The dipole moment μ_z of glyoxylic acid from density matrices under an energy cap

Glyoxylic acid, C₂H₂O₃, has the SMILES O=CC(=O)O, whose order numbers its heavy atoms. It is held planar, with these (y, z) in Å: O1 (−0.11, 1.95), C2 (0.57, 0.96), C3 (0.01, −0.47), O4 (0.75, −1.44), O5 (−1.32, −0.51), H on C2 (1.68, 0.97), H on O5 (−1.58, −1.45). Ĥ is the Coulomb Hamiltonian of 8 electrons (30 more are frozen) in 8 orbitals: 2a″² 15a′² 3a″² 16a′² of Hartree–Fock (RHF) in cc-pVDZ, and the lowest 4 of the 8 virtual combinations closest to the STO-3G space. Its rounded integrals define a finite-basis problem, not the continuum one. Energies are in mEh, with totals counted from E(RHF) = −301.506 Eh. The Fock levels are 2a″ −555 (55% on O1), 15a′ −520 (55% on O4), 3a″ −499 (55% on O4), 16a′ −448 (43% on O1), 4a″ 138 (30% on C2), 5a″ 315 (39% on C3), 17a′ 456 (45% on H) and 18a′ 539 (35% on H). Percentages are uncertified weights of orbitals on atoms (all H together) and, below, of vectors in excitations i → a of the RHF determinant (only the largest are listed).

ψ is the lowest of 900 ¹A′ states (in Cs), and A is the dipole moment μ_z, Σqz over all charges q, about the centre of nuclear charge (in D). Operators are projected on these states. Enclose ⟨A⟩ in ψ by semidefinite programs over the 580 elements of the one- and two-electron density matrices, given the electron number N, the spin S and an upper bound U on the energy. Bounds are rounded outwards. Widths are taken from the printed bounds; other table entries, intermediate steps and diagnostics use unrounded values.

The one-electron matrix of A has the rounded eigenvalues −8.57, −6.56, −4, −1.06, 2.73, 5.83, 6.3, 6.38, and the frozen electrons add 2.64. Filling the unrounded ones from either end with 4 pairs gives A₋ = −37.8 ≤ A ≤ A₊ = 45.2. Shell by shell, RHF gives 2.641 (frozen electrons) − 2×6.104 (2a″) + 2×1.698 (15a′) + 2×4.709 (3a″) − 2×2.211 (16a′) ≈ −1.18. Every state has ⟨O†O⟩ ≥ 0 for O ~ aa (D), a†a† (Q) and a†a (G), and ⟨O†O + OO†⟩ ≥ 0 for aaa (T1) and a†aa (T2). For O ~ a†a that keep its spin and spatial symmetry, the eigenstate ψ also obeys 12 Brillouin equations ⟨[Ĥ, O]⟩ = 0 (B) and, being the lowest, stability, ⟨[O†, [Ĥ, O]]⟩ ≥ 0 (St). So ⟨A⟩ lies between the extremes of A over all density matrices that pass these tests and have ⟨Ĥ⟩ ≤ U; no gap is needed. With U = −44.81, from full CI, verified dual solutions give these intervals, whose widths are in units of 0.0999, the distance from RHF's −1.1776 to the uncertified true −1.0777:
conditions | largest block | seconds | energy ≥ | ⟨A⟩ | width
D and occupations ≤ 2 | 20 | 0.42 | −4076 | [−27.4, 30.2] | 580
DQ | 20 | 0.38 | −226 | [−5.4, 10.4] | 160
DQG | 32 | 0.85 | −46.8 | [−1.6, −0.5] | 11
DQG + B | 32 | 0.85 | −46.8 | [−1.23, −0.91] | 3.2
DQG + T1 + T2 | 256 | 30 | −44.888 | [−1.19, −0.97] | 2.2
DQG + T1 + T2 + B | 256 | 30 | −44.888 | [−1.104, −1.051] | 0.53

B removes 71% of the DQG width. It cannot raise the energy bound, since the relaxed set is closed under orbital rotations. T1 and T2 take the distance from that bound to U from 1.99 to 0.078, for which a square-root law predicts a width of 1.1×√(0.078/1.99) ≈ 0.22; it is 0.22. Keeping occupations between 0 and 2, DQG + B gives [−1.34, −0.75] without D, [−1.46, −0.79] without Q and [−4.5, 10.0] without G.

On states of this N and S, with the squares O†O sorted by O's spin, the DQG certificates read, with rounded multipliers, A + 1.6 ⪰ 0.137(U − Ĥ) + squares, whose mean in ψ includes 71% from singlet G, 9.7% from triplet G and 7.6% from singlet D; and −0.5 − A ⪰ 0.138(U − Ĥ) + squares, whose mean in ψ includes 67% from singlet G, 12% from triplet G and 8.0% from singlet D. DQG's extreme one-electron density matrices (uncertified) differ most in:
element | of A | at the minimum | in ψ | at the maximum
3a″–4a″ | 2.06 | −0.064 | −0.009 | 0.035
2a″–4a″ | 2.11 | −0.009 | 0.024 | 0.072
16a′–17a′ | 1.16 | −0.019 | 0.008 | 0.038
16a′–18a′ | 0.94 | −0.020 | −0.002 | 0.013
The minimum has |⟨[Ĥ, O]⟩| = 61 for the rotation of 3a″ into 4a″, and a violated doublet T2 condition, led by a†(2a″) a(3a″) a(4a″). The maximum has |⟨[Ĥ, O]⟩| = 60 for the rotation of 2a″ into 4a″, and a violated doublet T2 condition, led by a†(2a″) a(3a″) a(5a″).

Looser caps give these intervals, beside the extremes over genuine states under the same cap:
cap U | all ¹A′ states (uncertified) | DQG | DQG + B | DQG + B + St
none | – | [−37.8, 45.2] | [−37.1, 40.6] | [−17.5, 21.9]
0 (RHF) | [−3.7, 1.6] | [−3.8, 1.7] | [−2.3, 0.1] | [−2.3, 0.1]
−43.7 (CISD) | [−1.48, −0.68] | [−1.8, −0.4] | [−1.27, −0.87] | [−1.27, −0.87]
−44.81 (full CI) | [−1.117, −1.038] | [−1.6, −0.5] | [−1.23, −0.91] | [−1.23, −0.91]

Under the RHF and CISD caps, DQG + B gives a narrower interval than perfect knowledge of which density matrices belong to states would. With no cap, B and St leave 47% of DQG's interval, and B alone 94%. The RHF value, −1.1776, is first excluded by DQG + T1 + T2 + B, and that proves that correlation in this space raises ⟨A⟩ by 0.073 to 0.127 D. ⟨A⟩ is negative, as DQG is the first to prove.